Temple's inequality for the three-state quantum Potts model on an open chain of four sites

The bonds ⟨ij⟩ are 1–2, 2–3, 3–4. Each site has one of three colours. A bond with equal colours has energy J, and each change of one site's colour has amplitude −h. Enclose the lowest eigenvalue E₀ for
  (a) J = 6; h = 1
  (b) J = 3 on 2–3 and −2 elsewhere; h = 2

Bounds on energies and overlaps are rounded outwards (lower ones down, upper ones up). Percentages come from the rounded numbers as printed.

(a) No off-diagonal element is positive, so by Perron–Frobenius some ground state is nonnegative and has every symmetry. Up to the site permutation (1 4)(2 3), and renaming the colours, the amplitudes (with their weights) are ψ₁ on AAAA (3), ψ₂ on AAAB (12), ψ₃ on AABA (12), ψ₄ on AABB (6), ψ₅ on AABC (12), ψ₆ on ABAB (6), ψ₇ on ABAC (12), ψ₈ on ABBA (6), ψ₉ on ABBC (6), ψ₁₀ on ABCA (6). The weight w counts the configurations that share an amplitude. H is symmetric for the squared norm Σ wψ², and ⟨H⟩ = Σ wψ(Hψ)/Σ wψ². On the amplitudes, H acts as
  (Hψ)₁ = 18ψ₁ − 4ψ₂ − 4ψ₃
  (Hψ)₂ = −ψ₁ + 11ψ₂ − ψ₄ − ψ₅ − ψ₆ − ψ₇ − ψ₈ − ψ₉
  (Hψ)₃ = −ψ₁ + 5ψ₃ − ψ₄ − ψ₅ − ψ₆ − ψ₇ − ψ₈ − ψ₁₀
  (Hψ)₄ = −2ψ₂ − 2ψ₃ + 12ψ₄ − 4ψ₅
  (Hψ)₅ = −ψ₂ − ψ₃ − 2ψ₄ + 6ψ₅ − 2ψ₇ − ψ₉ − ψ₁₀
  (Hψ)₆ = −2ψ₂ − 2ψ₃ − 4ψ₇
  (Hψ)₇ = −ψ₂ − ψ₃ − 2ψ₅ − 2ψ₆ − ψ₉ − ψ₁₀
  (Hψ)₈ = −2ψ₂ − 2ψ₃ + 6ψ₈ − 2ψ₉ − 2ψ₁₀
  (Hψ)₉ = −2ψ₂ − 2ψ₅ − 2ψ₇ − 2ψ₈ + 6ψ₉
  (Hψ)₁₀ = −2ψ₃ − 2ψ₅ − 2ψ₇ − 2ψ₈

Delete row and column 7. What is left maps (1, 1, 2, 1, 2, 3, 3, 2, 5) to (6, −1, −5, −2, 0, −6, −2, 0, −14), so none of its levels is below the smallest entry-by-entry ratio of the second vector to the first (Barta). By interlacing, the second level of these equations is at least β = −14/5. Then ⟨(H − E₀)(H − β)⟩ ≥ 0 gives E₀ ≥ ⟨H⟩ − σ²/(β − ⟨H⟩), for a state of variance σ² with ⟨H⟩ < β (Temple), while E₀ ≤ ⟨H⟩.

ψ = (0, 1, 1, 1, 1, 4, 4, 1, 1, 3) has Hψ = (−8, −1, −9, 4, −10, −20, −16, −6, −8, −14), and
  ⟨ψ|ψ⟩ = 12 + 12 + 6 + 12 + 96 + 192 + 6 + 6 + 54 = 396
  ⟨ψ|Hψ⟩ = −12 − 108 + 24 − 120 − 480 − 768 − 36 − 48 − 252 = −1800
  ⟨Hψ|Hψ⟩ = 192 + 12 + 972 + 96 + 1200 + 2400 + 3072 + 216 + 384 + 1176 = 9720
So ⟨H⟩ = −1800/396 = −50/11 ≤ −4.5454 and σ² = 9720/396 − (1800/396)² ≈ 3.8843. In terms of the three sums, Temple's bound is (β⟨ψ|Hψ⟩ − ⟨Hψ|Hψ⟩)/(β⟨ψ|ψ⟩ − ⟨ψ|Hψ⟩), so E₀ ≥ [−(14/5)·(−1800) − 9720]/[−(14/5)·396 + 1800] = −325/48 ≥ −6.7709.

ψ = (1, 3, 5, 2, 5, 14, 13, 4, 5, 11) has Hψ = (−14, −11, −25, −12, −24, −68, −62, −24, −20, −54), and
  ⟨ψ|ψ⟩ = 3 + 108 + 300 + 24 + 300 + 1176 + 2028 + 96 + 150 + 726 = 4911
  ⟨ψ|Hψ⟩ = −42 − 396 − 1500 − 144 − 1440 − 5712 − 9672 − 576 − 600 − 3564 = −23646
  ⟨Hψ|Hψ⟩ = 588 + 1452 + 7500 + 864 + 6912 + 27744 + 46128 + 3456 + 2400 + 17496 = 114540
So ⟨H⟩ = −23646/4911 = −7882/1637 ≤ −4.8149 and σ² = 114540/4911 − (23646/4911)² ≈ 0.1398. Then E₀ ≥ [−(14/5)·(−23646) − 114540]/[−(14/5)·4911 + 23646] ≥ −4.8844. This state's squared overlap with the ground state is at least (β − ⟨H⟩)/(β − E₀) (Eckart), and so by the lower bound at least 0.966.

Hence −4.8844 ≤ E₀ ≤ −4.8149, a gap of 1.4% of the trial energy's depth below the best unsymmetrized configuration (at 0). Numerically (uncertified) E₀ ≈ −4.8248, so the lower bound has 86% of the slack.

(b) Now
  (Hψ)₁ = −ψ₁ − 8ψ₂ − 8ψ₃
  (Hψ)₂ = −2ψ₁ − ψ₂ − 2ψ₄ − 2ψ₅ − 2ψ₆ − 2ψ₇ − 2ψ₈ − 2ψ₉
  (Hψ)₃ = −2ψ₁ − 4ψ₃ − 2ψ₄ − 2ψ₅ − 2ψ₆ − 2ψ₇ − 2ψ₈ − 2ψ₁₀
  (Hψ)₄ = −4ψ₂ − 4ψ₃ − 4ψ₄ − 8ψ₅
  (Hψ)₅ = −2ψ₂ − 2ψ₃ − 4ψ₄ − 2ψ₅ − 4ψ₇ − 2ψ₉ − 2ψ₁₀
  (Hψ)₆ = −4ψ₂ − 4ψ₃ − 8ψ₇
  (Hψ)₇ = −2ψ₂ − 2ψ₃ − 4ψ₅ − 4ψ₆ − 2ψ₉ − 2ψ₁₀
  (Hψ)₈ = −4ψ₂ − 4ψ₃ + 3ψ₈ − 4ψ₉ − 4ψ₁₀
  (Hψ)₉ = −4ψ₂ − 4ψ₅ − 4ψ₇ − 4ψ₈ + 3ψ₉
  (Hψ)₁₀ = −4ψ₃ − 4ψ₅ − 4ψ₇ − 4ψ₈

Delete row and column 5. What is left maps (3, 2, 3, 2, 3, 2, 2, 2, 2) to (−43, −30, −40, −28, −36, −30, −30, −18, −28), so β = −15.

ψ = (3, 3, 3, 4, 3, 3, 3, 2, 2, 3) has Hψ = (−51, −43, −54, −64, −56, −48, −46, −38, −38, −44), and
  ⟨ψ|ψ⟩ = 27 + 108 + 108 + 96 + 108 + 54 + 108 + 24 + 24 + 54 = 711
  ⟨ψ|Hψ⟩ = −459 − 1548 − 1944 − 1536 − 2016 − 864 − 1656 − 456 − 456 − 792 = −11727
  ⟨Hψ|Hψ⟩ = 7803 + 22188 + 34992 + 24576 + 37632 + 13824 + 25392 + 8664 + 8664 + 11616 = 195351
So ⟨H⟩ = −11727/711 = −1303/79 ≤ −16.4936 and σ² = 195351/711 − (11727/711)² ≈ 2.7141. Then E₀ ≥ [−15·(−11727) − 195351]/[−15·711 + 11727] = −3241/177 ≥ −18.3108.

ψ = (11, 9, 12, 14, 12, 10, 10, 8, 8, 10) has Hψ = (−179, −155, −198, −236, −198, −164, −166, −132, −132, −168), and
  ⟨ψ|ψ⟩ = 363 + 972 + 1728 + 1176 + 1728 + 600 + 1200 + 384 + 384 + 600 = 9135
  ⟨ψ|Hψ⟩ = −5907 − 16740 − 28512 − 19824 − 28512 − 9840 − 19920 − 6336 − 6336 − 10080 = −152007
  ⟨Hψ|Hψ⟩ = 96123 + 288300 + 470448 + 334176 + 470448 + 161376 + 330672 + 104544 + 104544 + 169344 = 2529975
So ⟨H⟩ = −152007/9135 ≤ −16.6400 and σ² = 2529975/9135 − (152007/9135)² ≈ 0.0622. Then E₀ ≥ [−15·(−152007) − 2529975]/[−15·9135 + 152007] ≥ −16.6781. This state's squared overlap with the ground state is at least 0.977.

Hence −16.6781 ≤ E₀ ≤ −16.6400, a gap of 0.30% of the trial energy's depth below the best unsymmetrized configuration (at −4). Numerically E₀ ≈ −16.6437, so the lower bound has 90% of the slack.